Choosing moments to bound the energy of isoquinoline in the Hubbard model

The molecule is C₉H₇N, with the SMILES c1ccc2cnccc2c1. Its 10 heavy atoms, numbered in that order, have one π orbital each, and the 11 bonds are 1–2–…–10, 1–10 and 4–9. The Hamiltonian is H = −t Σ hᵢⱼ + Σ εᵢnᵢ + U Σ nᵢ↑nᵢ↓, where hᵢⱼ = Σσ (c†ᵢσ cⱼσ + h.c.) hops along a bond. Here t = 1 and U = 6, so energies are in units of t. The site energy εᵢ is −0.5 on nitrogen 6, and 0 elsewhere.

E₀ is the lowest energy of this finite lattice model with 10 π electrons. Which of 10 families of constraints raise a lower bound on it most cheaply?

Bounds are rounded outwards (lower ones down, upper ones up), and in the table of candidates, shares between 1.5% and 2% are rounded down. Unless stated otherwise, gaps and percentages come from the printed numbers.

The Hückel levels are −2.340, −1.733, −1.319, −1.078, −0.646, 0.576, 0.920, 1.290, 1.549 and 2.282, so 10 free electrons close a shell below a gap of 1.222, at a total of −14.23. With the interaction, the best determinant found, which breaks spin symmetry with |n↑ − n↓| up to 0.89, gives E₀ ≤ −4.048, and a Lanczos vector of spin 0 over 63,504 determinants gives E₀ ≤ −5.123. Their difference, 1.075, serves as the correlation energy.

A ground state makes the matrix ⟨A†B⟩ positive semidefinite for A, B in any list of operators, and has ⟨A†(Σnᵢ − 10)⟩ = 0, so the least ⟨H⟩ under these conditions is a lower bound. The first list has 1, cᵢσ, nᵢ, nᵢ↑nᵢ↓, cᵢ↑cᵢ↓, the spins Sᵢ and their adjoints. Averaging over spin rotations leaves 335 unknown moments, and the bound is −14.184. No state has the optimal moments found. They make atom 1 empty, single and double with probabilities p₀ = 0.000, p₁ = 1.000 and p₂ = 0.000, for which Cauchy–Schwarz limits √(⟨h₁₂⟩² + ⟨h₁,₁₀⟩²) to √(8p₁)(√p₀ + √p₂) = 0.00, yet they have √(1.206² + 1.449²) = 1.89.

At atom 4 the equations of motion are
  [c₄↑, H] = −c₃↑ − c₅↑ − c₉↑ + 6n₄↓c₄↑,
  [n₄↓c₄↑, H] = 6n₄↓c₄↑ − (n₄↓c₃↑ − S⁻₄c₃↓ + c†₃↓c₄↑c₄↓) − (n₄↓c₅↑ − S⁻₄c₅↓ + c†₅↓c₄↑c₄↓) − (n₄↓c₉↑ − S⁻₄c₉↓ + c†₉↓c₄↑c₄↓).
They suggest some of these 10 candidates, each taken together with adjoints, spin-rotated images and i ↔ j:
- Hubbard operators: nᵢ↓cᵢ↑ on the 10 atoms
- bond hops: c†ᵢσ cⱼσ′ on the 11 bonds
- spin-dressed electrons: Sᶻᵢcⱼ↑ + S⁻ᵢcⱼ↓ on the 11 bonds
- pair-dressed holes: c†ⱼ↓cᵢ↑cᵢ↓ on the 11 bonds
- spin twists: Sᵢ×Sⱼ on the 11 bonds
- distant charge dressings: nᵢcₖ↑ on the 14 pairs i, k two bonds apart
- distant hops: c†ᵢσ cₖσ′ on the 14 pairs i, k two bonds apart
- two-site density matrices: ρ ⪰ 0 on the 11 bonds
- three-site density matrices: ρ ⪰ 0 on the 14 connected triples
- stationarity conditions: ⟨[H, A†B]⟩ = 0, true of any eigenstate, for A and B of the form cᵢ↑ or nᵢ↓cᵢ↑

Each round tries every candidate left. The table gives the share of the remaining gap that it closes, and in brackets the moments that it adds. Of those that close at least 2% and a third of the round's largest share, the best per added moment is kept. A row ends when its family is kept. We stop after six rounds. Figures for sets whose bounds aren't printed use unrounded values.

candidate | round 1 | round 2 | round 3 | round 4 | round 5 | round 6
Hubbard operators | 88% (135) | 80% (102)
bond hops | 83% (492) | 72% (470) | 0% (470) | 13% (428) | 4% (510)
spin-dressed electrons | 0% (415) | 37% (382) | 50% (558)
pair-dressed holes | 55% (390) | 25% (368) | 6% (544) | 1% (886) | 1% (886) | 3% (858)
spin twists | 0% (55) | 27% (55) | 0% (55) | 24% (55)
distant charge dressings | 0% (582) | 4% (582) | 1.7% (728) | 3% (1234) | 3% (1234) | 3% (1170)
distant hops | 0% (656) | 15% (656) | 0% (628) | 21% (564) | 3% (690) | 3% (1052)
two-site density matrices | 40% (33)
three-site density matrices | 82% (1027) | 70% (994) | 24% (952) | 28% (798) | 5% (784) | 4% (700)
stationarity conditions | 0% (180) | 1% (169) | <0.1% (127) | 0.3% (127) | 1% (127) | 1% (113)

round | added | moments | largest block | seconds for the kept set | E₀ ≥ | gap/correlation energy
1 | two-site density matrices | 368 | 20 | 0.5 | −10.565 | 506%
2 | Hubbard operators | 470 | 20 | 0.8 | −6.238 | 104%
3 | spin-dressed electrons | 1028 | 42 | 2.0 | −5.681 | 52%
4 | spin twists | 1083 | 42 | 2.6 | −5.549 | 40%
5 | bond hops | 1593 | 43 | 4.7 | −5.534 | 38%
6 | three-site density matrices | 2293 | 43 | 13 | −5.519 | 37%

The spin-dressed electrons work together with the two-site density matrices: they raise the bound by under 0.001 in round 1, but by 2.040 in round 2. Once the Hubbard operators are in, the gain from bond hops falls from 3.906 to under 0.001. Leaving one family out of the final set multiplies its gap by 1.00 (two-site density matrices), 1.72 (Hubbard operators), 1.77 (spin-dressed electrons), 1.02 (spin twists), 1.02 (bond hops) and 1.04 (three-site density matrices).

Here are some uncertified moments of the optima found, beside the trial state's. Some spin correlations are left out.

moment | round 1 | round 2 | round 6 | trial state
⟨n₃⟩ | 1.000 | 1.000 | 0.999 | 1.000
⟨n₄⟩ | 1.000 | 0.999 | 0.999 | 0.999
⟨n₅⟩ | 1.000 | 0.991 | 0.991 | 0.991
⟨n₁↑n₁↓⟩ | 0.056 | 0.061 | 0.065 | 0.063
⟨n₂↑n₂↓⟩ | 0.056 | 0.061 | 0.065 | 0.063
⟨n₃↑n₃↓⟩ | 0.056 | 0.058 | 0.064 | 0.062
⟨n₄↑n₄↓⟩ | 0.052 | 0.076 | 0.081 | 0.080
⟨n₅↑n₅↓⟩ | 0.056 | 0.054 | 0.060 | 0.058
⟨h₁₂⟩ | 1.261 | 0.895 | 0.816 | 0.745
⟨h₁,₁₀⟩ | 1.261 | 0.913 | 0.906 | 0.889
⟨h₂₃⟩ | 1.261 | 0.913 | 0.906 | 0.889
⟨h₃₄⟩ | 1.218 | 0.829 | 0.779 | 0.702
⟨h₄₅⟩ | 1.218 | 0.829 | 0.779 | 0.702
⟨S₁·S₂⟩ | – | – | −0.351 | −0.329
⟨S₁·S₁₀⟩ | – | – | −0.422 | −0.445
⟨S₂·S₃⟩ | – | – | −0.422 | −0.445
⟨S₃·S₄⟩ | – | – | −0.317 | −0.285

The mean occupations per one-electron orbital, each rounded on its own, are:

level | round 1 | round 2 | round 6 | trial state
−2.340 | 1.986 | 1.835 | 1.755 | 1.736
−1.733 | 1.975 | 1.727 | 1.681 | 1.647
−1.319 | 1.938 | 1.654 | 1.644 | 1.589
−1.078 | 1.968 | 1.557 | 1.564 | 1.514
−0.646 | 1.993 | 1.382 | 1.472 | 1.424
0.576 | 0.024 | 0.616 | 0.528 | 0.577
0.920 | 0.052 | 0.450 | 0.440 | 0.487
1.290 | 0.043 | 0.344 | 0.356 | 0.413
1.549 | 0.008 | 0.272 | 0.318 | 0.351
2.282 | 0.013 | 0.163 | 0.243 | 0.262

With the multipliers checked in interval arithmetic, the families kept give −5.519 ≤ E₀ ≤ −5.123. For other values of U, here is the bracket with the first list and Hubbard operators, and the share of it that one more family closes.

U | 1 | 2 | 4 | 8 | 16
E₀ ≤ | −11.885 | −9.874 | −6.894 | −4.077 | −2.353
E₀ ≥ | −11.993 | −10.243 | −7.801 | −5.181 | −3.116
bond hops | 0% | 0% | 0% | 0% | 0%
spin-dressed electrons | 52% | 54% | 51% | 51% | 54%
pair-dressed holes | 10% | 9% | 7% | 5% | 2%
spin twists | 0% | 0% | 0% | 0% | 0%
distant charge dressings | 10% | 7% | 3% | 1% | 0.1%
distant hops | 0% | 0% | 0% | 0% | 0%
two-site density matrices | 0% | 0% | 0% | 0% | 0%
three-site density matrices | 11% | 14% | 18% | 31% | 45%
stationarity conditions | <0.1% | <0.1% | 0% | 0% | 0%